The anatomy of a DQG certificate for NaPH₂ with P–H at 2.1 Å, (8e, 10o)

The model geometry is Cs, with these bond lengths in Å: Na–P 2.65; each P–H 1.44. Angles: H1–P–H2 92°, H1–P–Na 90°. From there P–H1 and P–H2 are set to 2.1 Å, the pieces moving rigidly. H is the Coulomb Hamiltonian of 8 electrons in the 10 natural orbitals of a ¹A′ CASSCF/cc-pVDZ solution, with 10 inner orbitals (8 a′, 2 a″) kept full. This finite model is defined by its integrals in double precision, and its lower bounds say nothing about the continuum.

Orbitals (Cs labels; main atomic weights; outer means beyond the valence shells):
1 (a′): P 3s
2 (a′): σ(Na–P); P 3p 84%, Na 3s 13%
3 (a′): σ(P–H); P 3p 49%, H 1s 48%
4 (a″): σ(P–H); H 1s 55%, P 3p 44%
5 (a″): σ*(P–H); P 3p 56%, H 1s 44%
6 (a′): σ*(P–H); P 3p 50%, H 1s 47%
7 (a′): σ*(Na–P); Na 3s 52%, P 3p 13%, non-valence 30%
8 (a″), 9 (a′), 10 (a′): outer P d

The determinant Φ with occupations |2222000000⟩ lies at −503.6014 hartree. E is H's lowest singlet eigenvalue, in millihartree (mEh) from there, and −E will be called the correlation energy. Which spin and symmetry blocks of the D, Q and G conditions carry the lower bound, and which squares hold its slack?

Energy bounds are rounded outwards (lower ones down, upper ones up). The gaps and percentages that follow come from the printed numbers, except the channels' shares in Φ and Ψ, which are rounded to add up to 100%.

⟨H⟩ is linear in the one- and two-electron density matrices (the moments), so its minimum under conditions that every state obeys is a lower bound, here certified in interval arithmetic. The minimizing moments are called the optimum. With annihilators a, occupations n = a†a and their total N, ⟨B†B⟩ ≥ 0 for any linear combination B of monomials aa (D), a†a† (Q) or a†a (G). The moments are spin-invariant, and obey the sum rules ⟨X(N − 8)⟩ = ⟨XS_z⟩ = 0 for X = 1 or a†a. So the 8 electrons form 10 singlet and 18 triplet pairs, and the 12 holes 21 and 45. The singlet operators are P(p,q) = (a_p↑a_q↓ + a_q↑a_p↓)/√2, P(p,p) = a_p↑a_p↓ and C(p,q) = (a†_p↑a_q↑ + a†_p↓a_q↓)/√2, and the triplets are represented by R(p,q) = a_p↑a_q↑ and M(p,q) = a†_p↑a_q↓. Each condition thus splits into a singlet and a triplet channel, which are matrices with a row for each operator.

Full CI (7,028 ¹A′ functions) gives a state Ψ with the leading weights |2222000000⟩ 0.835, |2211110000⟩ 0.052, |2220200000⟩ 0.021, |2202020000⟩ 0.020, |2202200000⟩ 0.0086, |2220020000⟩ 0.0086 and occupations 1.976, 1.942, 1.867, 1.867, 0.137, 0.135, 0.033, 0.015, 0.015, 0.014. Ψ proves E ≤ −134.2 and is numerically exact, so a lower bound's gap to that is its own slack. DQG gives E ≥ −166.2 in 1.8 s, a gap of 32.0 mEh, or 24% of the correlation energy.

The multipliers found write H − L = Σ w B†B, with L the bound and w ≥ 0 in mEh, up to the sum rules and the spin average. So in Φ the squares add up to −L = 166.2 mEh. These are the largest, with the leading terms of each normalized B (all such details are uncertified).
block | terms of B that annihilate Φ | its other terms | w | ⟨B†B⟩ in Φ | product
G singlet A′ | 0.43 C(3,6) − 0.43 C(4,5) − 0.29 C(2,9) + … | −0.20 C(1,1) + 0.19 C(4,4) − 0.15 C(5,4) + 0.15 C(3,3) + 0.14 C(6,3) + … | 685 | 0.053 | 36.3
G singlet A″ | 0.38 C(2,8) − 0.34 C(3,5) + 0.33 C(4,6) + … | −0.11 C(5,3) + 0.09 C(6,4) + 0.06 C(8,2) + 0.05 C(5,1) + … | 674 | 0.026 | 17.5
G singlet A′ | 0.52 C(2,10) − 0.32 C(3,9) + 0.31 C(1,2) + … | 0.07 C(10,2) − 0.07 C(9,3) + 0.07 C(8,4) + 0.05 C(7,2) + 0.05 C(7,1) + … | 792 | 0.021 | 16.6
G singlet A′ | 0.58 C(2,9) + 0.42 C(1,6) + 0.38 C(3,10) + … | 0.10 C(6,1) − 0.09 C(1,1) + 0.07 C(9,2) − 0.07 C(7,2) + 0.06 C(6,3) + … | 461 | 0.031 | 14.3
That is 51% of the sum.

In Ψ they add up to the gap, and the bound would be exact if every B annihilated Ψ. These are the largest there.
block | terms of B that annihilate Φ | its other terms | w | ⟨B†B⟩ in Ψ | product
G singlet A′ | 0.52 C(2,10) − 0.32 C(3,9) + 0.31 C(1,2) + … | 0.07 C(10,2) − 0.07 C(9,3) + 0.07 C(8,4) + 0.05 C(7,2) + 0.05 C(7,1) + … | 792 | 0.0028 | 2.22
G singlet A′ | 0.43 C(3,6) − 0.43 C(4,5) − 0.29 C(2,9) + … | −0.20 C(1,1) + 0.19 C(4,4) − 0.15 C(5,4) + 0.15 C(3,3) + 0.14 C(6,3) + … | 685 | 0.0030 | 2.06
G singlet A″ | 0.38 C(2,8) − 0.34 C(3,5) + 0.33 C(4,6) + … | −0.11 C(5,3) + 0.09 C(6,4) + 0.06 C(8,2) + 0.05 C(5,1) + … | 674 | 0.0025 | 1.69
G singlet A′ | 0.58 C(2,9) + 0.42 C(1,6) + 0.38 C(3,10) + … | 0.10 C(6,1) − 0.09 C(1,1) + 0.07 C(9,2) − 0.07 C(7,2) + 0.06 C(6,3) + … | 461 | 0.0034 | 1.57
That is 24% of the sum.

Each channel's share of those two sums, over all its squares before rounding, and the bound without it:
channel | rows | in Φ | in Ψ | E ≥ without it | factor on the gap
D singlet | 55 | 12% | 14% | −178.5 | ×1.38
D triplet | 45 | < 1% | 8% | −170.8 | ×1.14
Q singlet | 55 | 14% | 8% | −174.7 | ×1.27
Q triplet | 45 | < 1% | 2% | −166.3 | ×1.00
G singlet | 100 | 61% | 49% | −507 | ×11.7
G triplet | 100 | 13% | 19% | −177.5 | ×1.35

Without the G singlet, the optimum violates G, for example on orbitals 3, 4 [σ(P–H)] and 5, 6 [σ*(P–H)]. Take B₁ = a†₆↓a₃↓, B₂ = a†₃↑a₆↑ and B₃ = a†₄↓a₅↓.
rounded mean of | Ψ | optimum
B₁†B₁ = n₃↓(1−n₆↓) = n₃↓ − n₃↓n₆↓ | 0.906 | 0.690
B₂†B₂ = (1−n₃↑)n₆↑ = n₆↑ − n₃↑n₆↑ | 0.040 | 0.186
B₃†B₃ = (1−n₄↓)n₅↓ = n₅↓ − n₄↓n₅↓ | 0.041 | 0.142
B₁†B₂ = a†₃↓a₆↓a†₃↑a₆↑ = a†₃↑a†₃↓a₆↓a₆↑ | −0.142 | −0.304
B₁†B₃ = a†₃↓a₆↓a†₄↓a₅↓ = −a†₃↓a†₄↓a₆↓a₅↓ | −0.002 | 0.249
B₂†B₃ = a†₆↑a₃↑a†₄↓a₅↓ = −a†₄↓a†₆↑a₅↓a₃↑ | −0.001 | 0.074
For B = B₁ + B₂ − B₃, the last column gives ⟨B†B⟩ = 0.690 + 0.186 + 0.142 − 2×0.304 − 2×0.249 − 2×0.074 = −0.236, against 0.709 in Ψ.

Without the D singlet, the optimum violates D, for example on orbitals 2 [σ(Na–P)] and 7 [σ*(Na–P)]. Take B₁ = a₂↓a₂↑ and B₂ = a₇↓a₇↑.
rounded mean of | Ψ | optimum
B₁†B₁ = n₂↑n₂↓ | 0.958 | 0.933
B₂†B₂ = n₇↑n₇↓ | 0.010 | 0.003
B₁†B₂ = a†₂↑a†₂↓a₇↓a₇↑ | −0.091 | −0.132
In the last column the cross term's size exceeds the Cauchy–Schwarz limit √(0.933×0.003) = 0.053. For B = B₁ + 5B₂, ⟨B†B⟩ = 0.933 + 25×0.003 − 10×0.132 = −0.312, against 0.298 in Ψ.

Without the G triplet, the optimum violates G, for example on orbitals 3, 4 [σ(P–H)] and 5, 6 [σ*(P–H)]. Take B₁ = a†₅↑a₄↓, B₂ = a†₆↑a₃↓ and B₃ = a†₃↑a₆↓.
rounded mean of | Ψ | optimum
B₁†B₁ = n₄↓(1−n₅↑) = n₄↓ − n₄↓n₅↑ | 0.905 | 0.903
B₂†B₂ = n₃↓(1−n₆↑) = n₃↓ − n₃↓n₆↑ | 0.905 | 0.900
B₃†B₃ = (1−n₃↑)n₆↓ = n₆↓ − n₃↑n₆↓ | 0.039 | 0.046
B₁†B₂ = a†₄↓a₅↑a†₆↑a₃↓ = −a†₄↓a†₆↑a₅↑a₃↓ | −0.035 | −0.005
B₁†B₃ = a†₄↓a₅↑a†₃↑a₆↓ = −a†₃↑a†₄↓a₆↓a₅↑ | −0.116 | −0.147
B₂†B₃ = a†₃↓a₆↑a†₃↑a₆↓ = −a†₃↑a†₃↓a₆↓a₆↑ | 0.142 | 0.206
For B = B₁ − B₂ + 4B₃, the last column gives ⟨B†B⟩ = 0.903 + 0.900 + 16×0.046 + 2×0.005 − 8×0.147 − 8×0.206 = −0.275, against 0.440 in Ψ.

Without the Q singlet, the optimum violates Q, for example on orbitals 2 [σ(Na–P)] and 3 [σ(P–H)]. Take B₁ = a†₃↑a†₃↓ and B₂ = a†₂↑a†₂↓.
rounded mean of | Ψ | optimum
B₁†B₁ = (1−n₃↑)(1−n₃↓) = 1 − n₃↑ − n₃↓ + n₃↑n₃↓ | 0.034 | 0.021
B₂†B₂ = (1−n₂↑)(1−n₂↓) = 1 − n₂↑ − n₂↓ + n₂↑n₂↓ | 0.016 | 0.006
B₁†B₂ = a₃↓a₃↑a†₂↑a†₂↓ = a†₂↑a†₂↓a₃↓a₃↑ | 0.006 | −0.029
In the last column the cross term's size exceeds the Cauchy–Schwarz limit √(0.021×0.006) = 0.011. For B = B₁ + B₂, ⟨B†B⟩ = 0.021 + 0.006 − 2×0.029 = −0.031, against 0.062 in Ψ.

Without the D triplet, the optimum violates D, for example on orbitals 2 [σ(Na–P)] and 7 [σ*(Na–P)]. For B = a₇↑a₂↑, B†B = n₂↑n₇↑ has the mean 0.003 in Ψ, but −0.005 in that optimum.

Dropping a single symmetry block of G gives these lower bounds, and factors on the gap.
symmetry | rows | singlet | triplet
A′ | 58 | −455 (×10.0) | −175.7 (×1.30)
A″ | 42 | −234.5 (×3.13) | −168.6 (×1.08)